Raising a lower bound one three-body moment at a time: 4 electrons in 4 orbitals of dioxirane with its C–H4 and C–H5 bonds stretched to 2.60 Å

Dioxirane (CH₂O₂, SMILES C1OO1, with its heavy atoms numbered from the left), with its C–H4 and C–H5 bonds stretched from 1.09 to 2.60 Å. We keep 4 electrons in 4 localized RHF/cc-pVDZ orbitals, and freeze the other 20. Filled in the mean field: 1 = sp(C), 2 = s(H4) − s(H5). Empty: 3 = p(C), 4 = s(H4) + s(H5).

Let a_p and b_p remove an up and a down electron from orbital p, and E_pq = a_p†a_q + b_p†b_q. Then H = Σ h_pq E_pq + ½ Σ (pq|rs) (E_pq E_rs − δ_qr E_ps) is defined by these rounded integrals, with h_pq = h_qp and (pq|rs) = (qp|rs) = (rs|pq). Any others are set to zero. That can drop small repulsion integrals, apart from their mean field, which we add to h. With that and the rounding, this H is only a model of the active space. Energies are in millihartree.
h11 = −1680, h22 = −1107, h33 = −1259, h44 = −1085, h14 = 122, h23 = 108
(11|11) = 591, (11|22) = 255, (11|33) = 499, (11|44) = 262, (22|22) = 317, (22|33) = 247, (22|44) = 341, (33|33) = 529, (33|44) = 250, (44|44) = 379
(12|12) = 29, (13|13) = 76, (14|14) = 42, (23|23) = 41, (24|24) = 195, (34|34) = 36
(11|14) = −107, (11|23) = −82, (22|14) = 21, (22|23) = 28, (33|14) = −81, (33|23) = −86, (44|14) = 26, (44|23) = 41
(12|13) = −28, (12|24) = 58, (12|34) = 29, (13|34) = −20, (14|23) = 35, (24|34) = 76

E₀ is the lowest energy of this finite-basis H for N↑ = 2 up and N↓ = 2 down electrons. Write u_p = a_p†a_p and d_p = b_p†b_p for the occupations. ⟨H⟩ is linear in the moments, the expectation values of normal-ordered products, which make up the reduced density matrices (RDMs). As H is real, we can take the state to be real, so that a product and its adjoint have the same moment. We also average every state over exchanging up and down, so that ⟨d1⟩ = ⟨u1⟩ and so on. Minimizing ⟨H⟩ over all values of the moments that meet a chosen set of necessary conditions is a semidefinite program, and gives a lower bound (the variational 2-RDM method, or bootstrap).

The N-representability conditions that we impose are:
- Sum rules: ⟨(N↑ − 2)X⟩ = ⟨(N↓ − 2)X⟩ = 0, where X is 1, a_p†a_q or b_p†b_q.
- Products of occupations have the moments of some probability distribution over determinants. Any other moment has the box bounds ±0.5.
- The square O†O has ⟨O†O⟩ ≥ 0 for every real combination O of the operators in a chosen basis, so that their moment matrix ⟨A†B⟩ is positive semidefinite. It has a block for each way of changing N↑ and N↓, up to exchanging them: a†a (with b†b and 1), a†b, aa, ba, a†a†, a†b†, a and a†. Complete blocks give the P (pair), Q (hole pair) and G (particle–hole) conditions.

This H is small enough to diagonalize, so we do that first. To make a trial state, we take the main kets of the exact lowest state, and optimize and round their amplitudes. This trial state, which we don't normalize, gives an upper bound. In its kets, pq creates the singlet pair a_p†b_q† + a_q†b_p†, and pp creates a_p†b_p†.
ψ = 50|11 22⟩ − 41|11 44⟩ + 6|11 23⟩ − 6|22 33⟩ − 5|14 23⟩ + 5|33 44⟩ − 4|14 22⟩ − 2|13 24⟩
Its energy is U ≈ −3885.329, and its correlation energy, counted from its first ket, is 181. The orbitals hold 1.95, 1.19, 0.06 and 0.80 electrons. By the gap we mean U minus the lower bound, and by a gain or loss a rise or fall of the lower bound.

Let T be a product that moves one or two electrons, and let Π project on a pattern of occupations of some spin orbitals that T leaves alone, its spectators. The Cauchy–Schwarz inequality gives |⟨ΠT⟩| ≤ √(⟨ΠT†T⟩⟨ΠTT†⟩), which is the condition from a 2×2 moment matrix. For T = a1†a2, say, T†T = u2(1 − u1) and TT† = u1(1 − u2). So the right side has the probabilities of the determinants that ΠT acts on and leads to, and our distribution gives both. With one spectator for a T that moves two electrons, or two for a T that moves one, the left sides for all the patterns share a single new three-body moment z: the average of T times the spectators' occupations. Each confines z to an interval, and if the intervals don't meet, the minimizer is ruled out.

We start with these operators in the basis:
Complete blocks: aa, ba
The bound is then −4156.6.

At each step we add one three-body moment with its inequalities. A candidate's conflict is the highest lower end of its intervals minus the lowest upper end, which is never positive in a true state. We work it out for every new moment whose patterns can all occur. Where it is positive, we shortlist the moments with the largest conflicts, the best by a cheap score that uses ψ, and a few at random. We try each candidate by solving again, and keep the best. Those that we show or work through are picked afterwards: the winner, and a random sample of the others. Choices are made before rounding, and ties or very near ties are broken arbitrarily. Gains, losses and computed bounds follow from the rounded gaps, so a very small gain or loss shows as zero. Moments, matrix entries, weights and other diagnostics are each rounded from unrounded values, so they can disagree in the last digits, or show as zero when small. Numbers are computed in floating point unless they are called proved. Proved bounds are rounded outwards, and the windows between them come from the printed numbers, as do percentages. By the minimizer we mean the optimal moments, taken near their analytic centre if they aren't unique.

Step 1. The gap is 271.3. We try 16 candidates, and show 10.
The off-diagonal moments that lower the minimizer's energy most, relative to ψ, are ⟨d1a1†a4⟩ = 0.5 (−0.06 in ψ; coefficient −428 in ⟨H⟩, counting every term with this moment), ⟨a1†b4†b2a2⟩ = −0.31 (−0.04 in ψ; coefficient 232 in ⟨H⟩), ⟨d1a2†a3⟩ = 0.25 (0.07 in ψ; coefficient −328 in ⟨H⟩) and ⟨a1†b2†b4a2⟩ = −0.17 (0.00 in ψ; coefficient 232 in ⟨H⟩).
The minimizer's likeliest determinants, leaving out mirror images, have these probabilities (and in ψ): u1u2d1d2 0.28 (0.57), u1u2d1d4 0.23 (0.0000), u1u2d3d4 0.060 (0.0020), u1u4d2d3 0.029 (0.0009), u1u4d3d4 0.017 (0.0000), u1u4d1d4 0.013 (0.38), u1u3d2d4 0.0078 (0.0057).
(a) Take T = a1†a4 and z = ⟨u2d1T⟩. The minimizer has ⟨T⟩ = 0.05 (−0.06 in ψ; coefficient 488 in ⟨H⟩), ⟨d1T⟩ = 0.50 (−0.06 in ψ; coefficient −428 in ⟨H⟩) and ⟨u2T⟩ = 0.07 (−0.05 in ψ; coefficient −148 in ⟨H⟩).
For u2 = 1 and d1 = 1, |z| ≤ √(0.0078 × 0.51) = 0.06.
For u2 = 1 and d1 = 0, |⟨u2T⟩ − z| ≤ √(0 × 0.067) = 0.00, so 0.07 ≤ z ≤ 0.07.
For u2 = 0 and d1 = 1, |⟨d1T⟩ − z| ≤ √(0.077 × 0) = 0.00, so 0.50 ≤ z ≤ 0.50.
For u2 = 0 and d1 = 0, |⟨T⟩ − ⟨d1T⟩ − ⟨u2T⟩ + z| ≤ √(0 × 0.0085) = 0.00, so 0.52 ≤ z ≤ 0.52.
The conflict is 0.46, and adding z gains 94.3.
(b) Take T = a1†a4 and z = ⟨d1d2T⟩. The minimizer has ⟨T⟩ = 0.05 (−0.06 in ψ; coefficient 488 in ⟨H⟩), ⟨d1T⟩ = 0.50 (−0.06 in ψ; coefficient −428 in ⟨H⟩) and ⟨d2T⟩ = −0.35 (−0.05 in ψ; coefficient 84 in ⟨H⟩).
For d1 = 1 and d2 = 1, |z| ≤ √(0.060 × 0.28) = 0.13.
For d1 = 1 and d2 = 0, |⟨d1T⟩ − z| ≤ √(0.025 × 0.23) = 0.08, so 0.42 ≤ z ≤ 0.58.
For d1 = 0 and d2 = 1, |⟨d2T⟩ − z| ≤ √(0 × 0.015) = 0.00, so −0.35 ≤ z ≤ −0.35.
For d1 = 0 and d2 = 0, |⟨T⟩ − ⟨d1T⟩ − ⟨d2T⟩ + z| ≤ √(0 × 0.060) = 0.00, so 0.10 ≤ z ≤ 0.10.
The conflict is 0.77, and adding z gains 85.8.
Other candidates:
T | spectators | conflict | gain
a1†a4 | u3, d1 | 0.45 | 94.3
a1†a4 | u3, d2 | 0.35 | 27.2
a1†a4 | d1, d4 | 0.49 | 83.7
a1†a4 | d2, d3 | 0.31 | 27.9
a1†a4 | d2, d4 | 0.52 | 83.3
a2†a3 | u1, d1 | 0.27 | 25.2
a2†a3 | d1, d2 | 0.33 | 21.4
a1†b1†b2a2 | u3 | 0.47 | 11.3
We keep T = a1†a4 with spectators u2 and d1.

Step 2. The gap is 177.0. We try 14 candidates, and show 7.
(a) Take T = a1†b2†b4a2 and z = ⟨u3T⟩. The minimizer has ⟨T⟩ = −0.33 (0.00 in ψ; coefficient 232 in ⟨H⟩).
For u3 = 1, |z| ≤ √(0.0089 × 0.0040) = 0.01.
For u3 = 0, |⟨T⟩ − z| ≤ √(0.022 × 0.042) = 0.03, so −0.36 ≤ z ≤ −0.30.
The conflict is 0.29, and adding z gains 24.3.
(b) Take T = a1†b4†b2a3 and z = ⟨d1T⟩. The minimizer has ⟨T⟩ = 0.136 (−0.03 in ψ; coefficient 0 in ⟨H⟩).
For d1 = 1, |z| ≤ √(0.065 × 0.0336) = 0.047.
For d1 = 0, |⟨T⟩ − z| ≤ √(0 × 0.077) = 0.000, so 0.136 ≤ z ≤ 0.136.
The conflict is 0.089, and adding z gains 4.6.
Other candidates:
T | spectators | conflict | gain
a2†a3 | u4, d1 | 0.21 | 21.4
a2†a3 | d1, d3 | 0.23 | 22.3
a1†b1†b2a2 | u3 | 0.50 | 10.0
a1†b1†b2a2 | u4 | 0.50 | 10.0
a1†b2†b4a2 | d1 | 0.29 | 23.6
We keep T = a1†b2†b4a2 with spectator u3.

Step 3. The gap is 152.7. We try 14 candidates, and show 7.
Off the diagonal, the energy is lowered most by ⟨d1a1†a4⟩ = 0.21 (−0.06 in ψ; coefficient −428 in ⟨H⟩), ⟨a2†b4†b2a4⟩ = −0.16 (0.00 in ψ; coefficient 390 in ⟨H⟩), ⟨a1†b4†b2a2⟩ = −0.25 (−0.04 in ψ; coefficient 232 in ⟨H⟩) and ⟨a2†a3⟩ = −0.01 (0.08 in ψ; coefficient 432 in ⟨H⟩).
(a) Take T = a2†a3 and z = ⟨u4d2T⟩. The minimizer has ⟨T⟩ = −0.01 (0.08 in ψ; coefficient 432 in ⟨H⟩), ⟨d2T⟩ = −0.15 (0.08 in ψ; coefficient 112 in ⟨H⟩) and ⟨u4T⟩ = −0.06 (0.00 in ψ; coefficient −140 in ⟨H⟩).
For u4 = 1 and d2 = 1, |z| ≤ √(0.069 × 0) = 0.00.
For u4 = 1 and d2 = 0, |⟨u4T⟩ − z| ≤ √(0.0077 × 0.078) = 0.02, so −0.08 ≤ z ≤ −0.04.
For u4 = 0 and d2 = 1, |⟨d2T⟩ − z| ≤ √(0.031 × 0.52) = 0.13, so −0.28 ≤ z ≤ −0.02.
For u4 = 0 and d2 = 0, |⟨T⟩ − ⟨d2T⟩ − ⟨u4T⟩ + z| ≤ √(0 × 0.14) = 0.00, so −0.20 ≤ z ≤ −0.20.
The conflict is 0.20, and adding z gains 7.2.
(b) Take T = a1†b4†b2a2 and z = ⟨d3T⟩. The minimizer has ⟨T⟩ = −0.25 (−0.04 in ψ; coefficient 232 in ⟨H⟩).
For d3 = 1, |z| ≤ √(0 × 0) = 0.00.
For d3 = 0, |⟨T⟩ − z| ≤ √(0 × 0) = 0.00, so −0.25 ≤ z ≤ −0.25.
The conflict is 0.25, and adding z gains 9.1.
Other candidates:
T | spectators | conflict | gain
a2†a3 | u1, d2 | 0.20 | 7.2
a2†a3 | d1, d2 | 0.31 | 6.0
a1†b1†b3a2 | u4 | 0.20 | 10.9
a1†b2†b1a2 | u4 | 0.43 | 6.6
a1†b4†b2a2 | u3 | 0.25 | 11.1
We keep T = a1†b4†b2a2 with spectator u3.

Step 4. The gap is 141.6. We try 17 candidates, and show 10.
The minimizer's likeliest determinants, leaving out mirror images, have these probabilities (and in ψ): u1u2d1d4 0.34 (0.0000), u1u2d2d3 0.035 (0.0000), u1u4d1d4 0.027 (0.38), u1u3d2d4 0.027 (0.0057), u1u2d3d4 0.026 (0.0020), u1u4d2d4 0.023 (0.0000), u2u4d3d4 0.022 (0.0000).
(a) Take T = a2†a3 and z = ⟨u4d1T⟩. The minimizer has ⟨T⟩ = 0.022 (0.08 in ψ; coefficient 432 in ⟨H⟩), ⟨d1T⟩ = 0.118 (0.07 in ψ; coefficient −328 in ⟨H⟩) and ⟨u4T⟩ = −0.044 (0.00 in ψ; coefficient −140 in ⟨H⟩).
For u4 = 1 and d1 = 1, |z| ≤ √(0.0262 × 0.055) = 0.038.
For u4 = 1 and d1 = 0, |⟨u4T⟩ − z| ≤ √(0.026 × 0.0218) = 0.024, so −0.068 ≤ z ≤ −0.020.
For u4 = 0 and d1 = 1, |⟨d1T⟩ − z| ≤ √(0.00287 × 0.34) = 0.031, so 0.087 ≤ z ≤ 0.149.
For u4 = 0 and d1 = 0, |⟨T⟩ − ⟨d1T⟩ − ⟨u4T⟩ + z| ≤ √(0.0270 × 0.065) = 0.042, so 0.010 ≤ z ≤ 0.094.
The conflict is 0.107, and adding z gains 3.3.
(b) Take T = a1†b4†b1a4 and z = ⟨u2T⟩. The minimizer has ⟨T⟩ = −0.39 (0.01 in ψ; coefficient 84 in ⟨H⟩).
For u2 = 1, |z| ≤ √(0.031 × 0.030) = 0.03.
For u2 = 0, |⟨T⟩ − z| ≤ √(0.026 × 0.027) = 0.03, so −0.42 ≤ z ≤ −0.36.
The conflict is 0.33, and adding z gains 10.3.
Other candidates:
T | spectators | conflict | gain
a1†a4 | u2, d4 | 0.090 | 0.3
a1†a4 | d1, d4 | 0.13 | 0.6
a2†a3 | u1, d1 | 0.11 | 3.3
a1†b1†b3a2 | u3 | 0.12 | 5.1
a1†b1†b3a2 | d2 | 0.18 | 5.8
a1†b2†b4a3 | d1 | 0.13 | 3.3
a1†b3†b4a2 | u3 | 0.0080 | 0.0
a1†b4†b1a4 | u3 | 0.33 | 10.3
We keep T = a1†b4†b1a4 with spectator u2.

Step 5. The gap is 131.3. We try 17 candidates, and show 9.
Off the diagonal, the energy is lowered most by ⟨d1a1†a4⟩ = 0.22 (−0.06 in ψ; coefficient −428 in ⟨H⟩), ⟨a2†b4†b2a4⟩ = −0.16 (0.00 in ψ; coefficient 390 in ⟨H⟩), ⟨a2†a3⟩ = 0.00 (0.08 in ψ; coefficient 432 in ⟨H⟩) and ⟨u2a1†a4⟩ = 0.14 (−0.05 in ψ; coefficient −148 in ⟨H⟩).
(a) Take T = a1†a4 and z = ⟨d2d4T⟩. The minimizer has ⟨T⟩ = 0.119 (−0.06 in ψ; coefficient 488 in ⟨H⟩), ⟨d2T⟩ = −0.024 (−0.049 in ψ; coefficient 84 in ⟨H⟩) and ⟨d4T⟩ = −0.005 (0.000 in ψ; coefficient 104 in ⟨H⟩).
For d2 = 1 and d4 = 1, |z| ≤ √(0.0378 × 0.114) = 0.066.
For d2 = 1 and d4 = 0, |⟨d2T⟩ − z| ≤ √(0.1209 × 0.348) = 0.205, so −0.229 ≤ z ≤ 0.181.
For d2 = 0 and d4 = 1, |⟨d4T⟩ − z| ≤ √(0.0419 × 0.058) = 0.049, so −0.054 ≤ z ≤ 0.044.
For d2 = 0 and d4 = 0, |⟨T⟩ − ⟨d2T⟩ − ⟨d4T⟩ + z| ≤ √(0.027 × 0.0059) = 0.013, so −0.161 ≤ z ≤ −0.135.
The conflict is 0.081, and adding z gains 3.5.
(b) Take T = a2†b4†b2a4 and z = ⟨u3T⟩. The minimizer has ⟨T⟩ = −0.161 (0.00 in ψ; coefficient 390 in ⟨H⟩).
For u3 = 1, |z| ≤ √(0.034 × 0.0259) = 0.030.
For u3 = 0, |⟨T⟩ − z| ≤ √(0.0503 × 0.058) = 0.054, so −0.215 ≤ z ≤ −0.107.
The conflict is 0.077, and adding z gains 2.0.
Other candidates:
T | spectators | conflict | gain
a1†a4 | u2, d2 | 0.077 | 1.9
a1†a4 | d1, d2 | 0.15 | 6.0
a1†a4 | d2, d3 | 0.10 | 3.5
a1†b1†b2a2 | u3 | 0.11 | 0.3
a1†b1†b2a2 | u4 | 0.11 | 0.3
a1†b2†b1a2 | u3 | 0.33 | 3.7
a1†b4†b2a3 | u4 | 0.10 | 4.5
We keep T = a1†a4 with spectators d1 and d2.

Step 6. The gap is 125.3. We try 17 candidates, and show 10.
(a) Take T = a1†b1†b4a4 and z = ⟨u3T⟩. The minimizer has ⟨T⟩ = −0.219 (0.00 in ψ; coefficient 84 in ⟨H⟩).
For u3 = 1, |z| ≤ √(0.038 × 0.0042) = 0.013.
For u3 = 0, |⟨T⟩ − z| ≤ √(0.0377 × 0.241) = 0.095, so −0.314 ≤ z ≤ −0.124.
The conflict is 0.111, and adding z gains 0.5.
(b) Take T = a1†b2†b1a2 and z = ⟨u3T⟩. The minimizer has ⟨T⟩ = −0.45 (0.00 in ψ; coefficient 58 in ⟨H⟩).
For u3 = 1, |z| ≤ √(0.011 × 0.024) = 0.02.
For u3 = 0, |⟨T⟩ − z| ≤ √(0.052 × 0.039) = 0.05, so −0.50 ≤ z ≤ −0.40.
The conflict is 0.38, and adding z gains 5.6.
Other candidates:
T | spectators | conflict | gain
a1†b1†b3a2 | u3 | 0.092 | 2.3
a1†b1†b3a2 | d2 | 0.13 | 2.9
a1†b1†b3a3 | u4 | 0.023 | 0.0
a1†b2†b4a3 | u2 | 0.12 | 2.7
a1†b2†b4a3 | u4 | 0.12 | 2.7
a2†b2†b4a4 | u1 | 0.069 | 1.5
a2†b2†b4a4 | u3 | 0.069 | 1.5
a1†b3†b4a2 | d1 | 0.0021 | 0.0
We keep T = a1†b2†b1a2 with spectator u3.

Step 7. The gap is 119.7. We try 19 candidates, and show 7.
The minimizer's likeliest determinants, leaving out mirror images, have these probabilities (and in ψ): u1u2d1d4 0.20 (0.0000), u1u2d1d2 0.080 (0.57), u1u4d1d4 0.050 (0.38), u1u4d2d3 0.042 (0.0009), u1u4d2d4 0.040 (0.0000), u1u2d3d4 0.038 (0.0020), u1u2d2d4 0.036 (0.0036).
(a) Take T = a1†a4 and z = ⟨d1d3T⟩. The minimizer has ⟨T⟩ = 0.108 (−0.06 in ψ; coefficient 488 in ⟨H⟩), ⟨d1T⟩ = 0.194 (−0.06 in ψ; coefficient −428 in ⟨H⟩) and ⟨d3T⟩ = 0.080 (−0.01 in ψ; coefficient −324 in ⟨H⟩).
For d1 = 1 and d3 = 1, |z| ≤ √(0.035 × 0.0060) = 0.014.
For d1 = 1 and d3 = 0, |⟨d1T⟩ − z| ≤ √(0.1144 × 0.287) = 0.181, so 0.013 ≤ z ≤ 0.375.
For d1 = 0 and d3 = 1, |⟨d3T⟩ − z| ≤ √(0.0338 × 0.041) = 0.037, so 0.043 ≤ z ≤ 0.117.
For d1 = 0 and d3 = 0, |⟨T⟩ − ⟨d1T⟩ − ⟨d3T⟩ + z| ≤ √(0.0338 × 0.071) = 0.049, so 0.117 ≤ z ≤ 0.215.
The conflict is 0.103, and adding z gains 11.6.
(b) Take T = a1†b2†b4a3 and z = ⟨u4T⟩. The minimizer has ⟨T⟩ = 0.218 (−0.02 in ψ; coefficient 0 in ⟨H⟩).
For u4 = 1, |z| ≤ √(0 × 0.24) = 0.000.
For u4 = 0, |⟨T⟩ − z| ≤ √(0.0419 × 0.080) = 0.058, so 0.160 ≤ z ≤ 0.276.
The conflict is 0.160, and adding z gains 7.4.
Other candidates:
T | spectators | conflict | gain
a1†a4 | u2, d4 | 0.093 | 3.9
a2†a3 | u4, d1 | 0.093 | 2.0
a1†b2†b4a3 | u2 | 0.16 | 7.4
a2†b2†b4a4 | u3 | 0.051 | 1.1
a1†b4†b2a3 | u2 | 0.15 | 2.6
We keep T = a1†a4 with spectators d1 and d3.

Step 8. The gap is 108.1. We try 17 candidates, and show 10.
(a) Take T = a1†b1†b4a4 and z = ⟨u2T⟩. The minimizer has ⟨T⟩ = −0.274 (0.00 in ψ; coefficient 84 in ⟨H⟩).
For u2 = 1, |z| ≤ √(0.0367 × 0.131) = 0.069.
For u2 = 0, |⟨T⟩ − z| ≤ √(0.037 × 0.0093) = 0.019, so −0.293 ≤ z ≤ −0.255.
The conflict is 0.186, and adding z gains 1.4.
(b) Take T = a2†b2†b4a4 and z = ⟨u3T⟩. The minimizer has ⟨T⟩ = −0.208 (−0.47 in ψ; coefficient 390 in ⟨H⟩).
For u3 = 1, |z| ≤ √(0 × 0) = 0.000.
For u3 = 0, |⟨T⟩ − z| ≤ √(0.131 × 0.1216) = 0.126, so −0.334 ≤ z ≤ −0.082.
The conflict is 0.082, and adding z gains 2.5.
Other candidates:
T | spectators | conflict | gain
a2†a3 | u4, d1 | 0.11 | 4.3
a1†b1†b3a2 | d4 | 0.094 | 1.8
a1†b1†b4a4 | u3 | 0.19 | 1.4
a2†b2†b4a4 | u1 | 0.081 | 2.5
a1†b4†b2a3 | u2 | 0.13 | 2.9
a1†b4†b2a3 | u4 | 0.13 | 2.9
a2†b4†b2a4 | u1 | 0.13 | 8.0
a2†b4†b3a4 | d2 | 0.015 | 0.0
We keep T = a2†b4†b2a4 with spectator u1.

Step 9. The gap is 100.1. We try 15 candidates, and show 7.
Off the diagonal, the energy is lowered most by ⟨a2†b4†b2a4⟩ = −0.23 (0.00 in ψ; coefficient 390 in ⟨H⟩), ⟨d1a1†a4⟩ = 0.11 (−0.06 in ψ; coefficient −428 in ⟨H⟩), ⟨d1a2†a3⟩ = 0.19 (0.07 in ψ; coefficient −328 in ⟨H⟩) and ⟨a1†b2†b4a2⟩ = −0.11 (0.00 in ψ; coefficient 232 in ⟨H⟩).
(a) Take T = a2†a3 and z = ⟨u1d1T⟩. The minimizer has ⟨T⟩ = 0.049 (0.075 in ψ; coefficient 432 in ⟨H⟩), ⟨u1T⟩ = 0.094 (0.072 in ψ; coefficient −216 in ⟨H⟩) and ⟨d1T⟩ = 0.188 (0.07 in ψ; coefficient −328 in ⟨H⟩).
For u1 = 1 and d1 = 1, |z| ≤ √(0.0224 × 0.349) = 0.088.
For u1 = 1 and d1 = 0, |⟨u1T⟩ − z| ≤ √(0.0544 × 0.056) = 0.055, so 0.039 ≤ z ≤ 0.149.
For u1 = 0 and d1 = 1, |⟨d1T⟩ − z| ≤ √(0.0293 × 0.079) = 0.048, so 0.140 ≤ z ≤ 0.236.
For u1 = 0 and d1 = 0, |⟨T⟩ − ⟨u1T⟩ − ⟨d1T⟩ + z| ≤ √(0.032 × 0.032) = 0.032, so 0.201 ≤ z ≤ 0.265.
The conflict is 0.113, and adding z gains 5.6.
(b) Take T = a1†b1†b3a2 and z = ⟨d4T⟩. The minimizer has ⟨T⟩ = 0.223 (0.01 in ψ; coefficient −112 in ⟨H⟩).
For d4 = 1, |z| ≤ √(0.0322 × 0.099) = 0.056.
For d4 = 0, |⟨T⟩ − z| ≤ √(0 × 0.19) = 0.000, so 0.223 ≤ z ≤ 0.223.
The conflict is 0.167, and adding z gains 3.9.
Other candidates:
T | spectators | conflict | gain
a1†a4 | d1, d4 | 0.068 | 1.3
a1†a4 | d2, d3 | 0.068 | 1.3
a1†b1†b3a2 | u4 | 0.13 | 3.4
a1†b1†b3a3 | u2 | 0.032 | 0.0
a1†b2†b4a3 | u4 | 0.16 | 3.9
We keep T = a2†a3 with spectators u1 and d1.

Step 10. The gap is 94.5. We try 17 candidates, and show 11.
The minimizer's likeliest determinants, leaving out mirror images, have these probabilities (and in ψ): u1u2d1d4 0.17 (0.0000), u1u2d1d2 0.15 (0.57), u1u4d1d4 0.12 (0.38), u1u3d2d4 0.051 (0.0057), u1u2d1d3 0.035 (0.0081), u2u4d3d4 0.034 (0.0000), u1u2d2d4 0.026 (0.0036).
(a) Take T = a2†a3 and z = ⟨d1d4T⟩. The minimizer has ⟨T⟩ = 0.036 (0.08 in ψ; coefficient 432 in ⟨H⟩), ⟨d1T⟩ = 0.117 (0.07 in ψ; coefficient −328 in ⟨H⟩) and ⟨d4T⟩ = −0.026 (0.005 in ψ; coefficient 164 in ⟨H⟩).
For d1 = 1 and d4 = 1, |z| ≤ √(0 × 0.17) = 0.000.
For d1 = 1 and d4 = 0, |⟨d1T⟩ − z| ≤ √(0.0517 × 0.268) = 0.118, so −0.001 ≤ z ≤ 0.235.
For d1 = 0 and d4 = 1, |⟨d4T⟩ − z| ≤ √(0.087 × 0.0752) = 0.081, so −0.107 ≤ z ≤ 0.055.
For d1 = 0 and d4 = 0, |⟨T⟩ − ⟨d1T⟩ − ⟨d4T⟩ + z| ≤ √(0 × 0) = 0.000, so 0.055 ≤ z ≤ 0.055.
The conflict is 0.055, and adding z gains 0.9.
(b) Take T = a1†b1†b3a2 and z = ⟨u3T⟩. The minimizer has ⟨T⟩ = 0.234 (0.01 in ψ; coefficient −112 in ⟨H⟩).
For u3 = 1, |z| ≤ √(0.0015 × 0.035) = 0.007.
For u3 = 0, |⟨T⟩ − z| ≤ √(0.0338 × 0.294) = 0.100, so 0.134 ≤ z ≤ 0.334.
The conflict is 0.127, and adding z gains 3.4.
Other candidates:
T | spectators | conflict | gain
a1†a4 | d1, d4 | 0.061 | 1.4
a1†a4 | d2, d3 | 0.061 | 1.4
a1†b1†b3a2 | d2 | 0.15 | 3.8
a1†b1†b4a4 | u2 | 0.15 | 1.5
a1†b1†b4a4 | u3 | 0.15 | 1.5
a1†b2†b1a3 | d3 | 0.057 | 1.6
a1†b2†b4a3 | u2 | 0.16 | 4.0
a1†b2†b4a3 | u4 | 0.16 | 4.0
a1†b3†b2a4 | u2 | 0.067 | 1.4
We keep T = a1†b2†b4a3 with spectator u2.

Step 11. The gap is 90.5. We try 14 candidates, and show 7.
(a) Take T = a2†a3 and z = ⟨d1d4T⟩. The minimizer has ⟨T⟩ = 0.014 (0.08 in ψ; coefficient 432 in ⟨H⟩), ⟨d1T⟩ = 0.089 (0.071 in ψ; coefficient −328 in ⟨H⟩) and ⟨d4T⟩ = −0.049 (0.00 in ψ; coefficient 164 in ⟨H⟩).
For d1 = 1 and d4 = 1, |z| ≤ √(0 × 0.14) = 0.000.
For d1 = 1 and d4 = 0, |⟨d1T⟩ − z| ≤ √(0.0446 × 0.310) = 0.118, so −0.029 ≤ z ≤ 0.207.
For d1 = 0 and d4 = 1, |⟨d4T⟩ − z| ≤ √(0.076 × 0.0745) = 0.075, so −0.124 ≤ z ≤ 0.026.
For d1 = 0 and d4 = 0, |⟨T⟩ − ⟨d1T⟩ − ⟨d4T⟩ + z| ≤ √(0 × 0) = 0.000, so 0.026 ≤ z ≤ 0.026.
The conflict is 0.026, and adding z gains 0.2.
(b) Take T = a1†b1†b3a2 and z = ⟨u3T⟩. The minimizer has ⟨T⟩ = 0.213 (0.01 in ψ; coefficient −112 in ⟨H⟩).
For u3 = 1, |z| ≤ √(0 × 0.028) = 0.000.
For u3 = 0, |⟨T⟩ − z| ≤ √(0.0288 × 0.301) = 0.093, so 0.120 ≤ z ≤ 0.306.
The conflict is 0.120, and adding z gains 3.2.
Other candidates:
T | spectators | conflict | gain
a1†a4 | d2, d3 | 0.048 | 1.1
a1†b1†b3a2 | u4 | 0.12 | 3.2
a1†b1†b3a2 | d2 | 0.14 | 3.3
a1†b3†b2a4 | u2 | 0.067 | 1.4
a1†b3†b2a4 | d4 | 0.046 | 1.0
We keep T = a1†b1†b3a2 with spectator d2.

Step 12. The gap is 87.2. We try 16 candidates, and show 7.
Take T = a1†b4†b2a3 and z = ⟨d1T⟩. The minimizer has ⟨T⟩ = 0.175 (−0.03 in ψ; coefficient 0 in ⟨H⟩).
For d1 = 1, |z| ≤ √(0.0096 × 0.354) = 0.058.
For d1 = 0, |⟨T⟩ − z| ≤ √(0.010 × 0.010) = 0.010, so 0.165 ≤ z ≤ 0.185.
The conflict is 0.107, and adding z gains 3.6.
Other candidates:
T | spectators | conflict | gain
a1†a4 | d1, d4 | 0.050 | 1.4
a1†a4 | d2, d3 | 0.050 | 1.4
a1†b1†b2a2 | u3 | 0.28 | 2.2
a2†b2†b4a4 | u1 | 0.032 | 1.9
a3†b3†b4a4 | u1 | 0.073 | 3.0
a1†b4†b2a3 | d3 | 0.11 | 3.6
We keep T = a1†b4†b2a3 with spectator d1.

Step 13. The gap is 83.6. We try 14 candidates, and show 6.
The minimizer's likeliest determinants, leaving out mirror images, have these probabilities (and in ψ): u1u2d1d4 0.20 (0.0000), u1u4d1d4 0.19 (0.38), u1u2d1d2 0.13 (0.57), u1u3d2d4 0.023 (0.0057), u1u4d2d3 0.023 (0.0009), u2u4d3d4 0.022 (0.0000), u1u2d2d4 0.020 (0.0036).
Take T = a1†b4†b3a2 and z = ⟨u3T⟩. The minimizer has ⟨T⟩ = −0.153 (−0.05 in ψ; coefficient 116 in ⟨H⟩).
For u3 = 1, |z| ≤ √(0.0107 × 0.023) = 0.016.
For u3 = 0, |⟨T⟩ − z| ≤ √(0.0234 × 0.193) = 0.067, so −0.220 ≤ z ≤ −0.086.
The conflict is 0.070, and adding z gains 2.7.
Other candidates:
T | spectators | conflict | gain
a1†a4 | d1, d4 | 0.035 | 0.8
a1†b1†b2a2 | u4 | 0.28 | 1.2
a1†b3†b2a4 | u3 | 0.066 | 1.4
a2†b3†b4a4 | u3 | 0.0064 | 0.0
a1†b4†b3a2 | d2 | 0.070 | 2.7
We keep T = a1†b4†b3a2 with spectator u3.

With 13 three-body moments, the bound is −3966.2 and the gap is 80.9. We stop here to keep the program small. This is what each of the earlier moments is now worth:
T | spectators | gain when added | loss if removed now
a1†a4 | u2, d1 | 94.3 | 0.0
a1†b2†b4a2 | u3 | 24.3 | 32.6
a1†b4†b2a2 | u3 | 11.1 | 21.6
a1†b4†b1a4 | u2 | 10.3 | 22.5
a1†a4 | d1, d2 | 6.0 | 1.3
a1†b2†b1a2 | u3 | 5.6 | 17.0
a1†a4 | d1, d3 | 11.6 | 16.6
a2†b4†b2a4 | u1 | 8.0 | 10.7
a2†a3 | u1, d1 | 5.6 | 6.8
a1†b2†b4a3 | u2 | 4.0 | 2.2
a1†b1†b3a2 | d2 | 3.3 | 7.9
a1†b4†b2a3 | d1 | 3.6 | 6.1
Adding all the 227 other such moments whose patterns can all occur would leave a gap of 66.2.
For comparison, complete P, Q and G conditions with our distribution over determinants but none of these inequalities would leave a gap of 2.511. Adding the T1 and T2 conditions as well, ⟨O†O + OO†⟩ ≥ 0 for every cubic O, would leave 1.015.

The sum-of-squares certificate for the conditions that we chose, rounded to rational numbers and verified in exact arithmetic, proves E₀ ≥ −3966.2.

With the trial state, we have proved −3966.2 ≤ E₀ ≤ −3885.3, a window of 80.9, or 45% of ψ's correlation energy. Our earlier diagonalization gave E₀ ≈ −3886.3, so the lower bound is off by 79.9 and the upper by 1.0.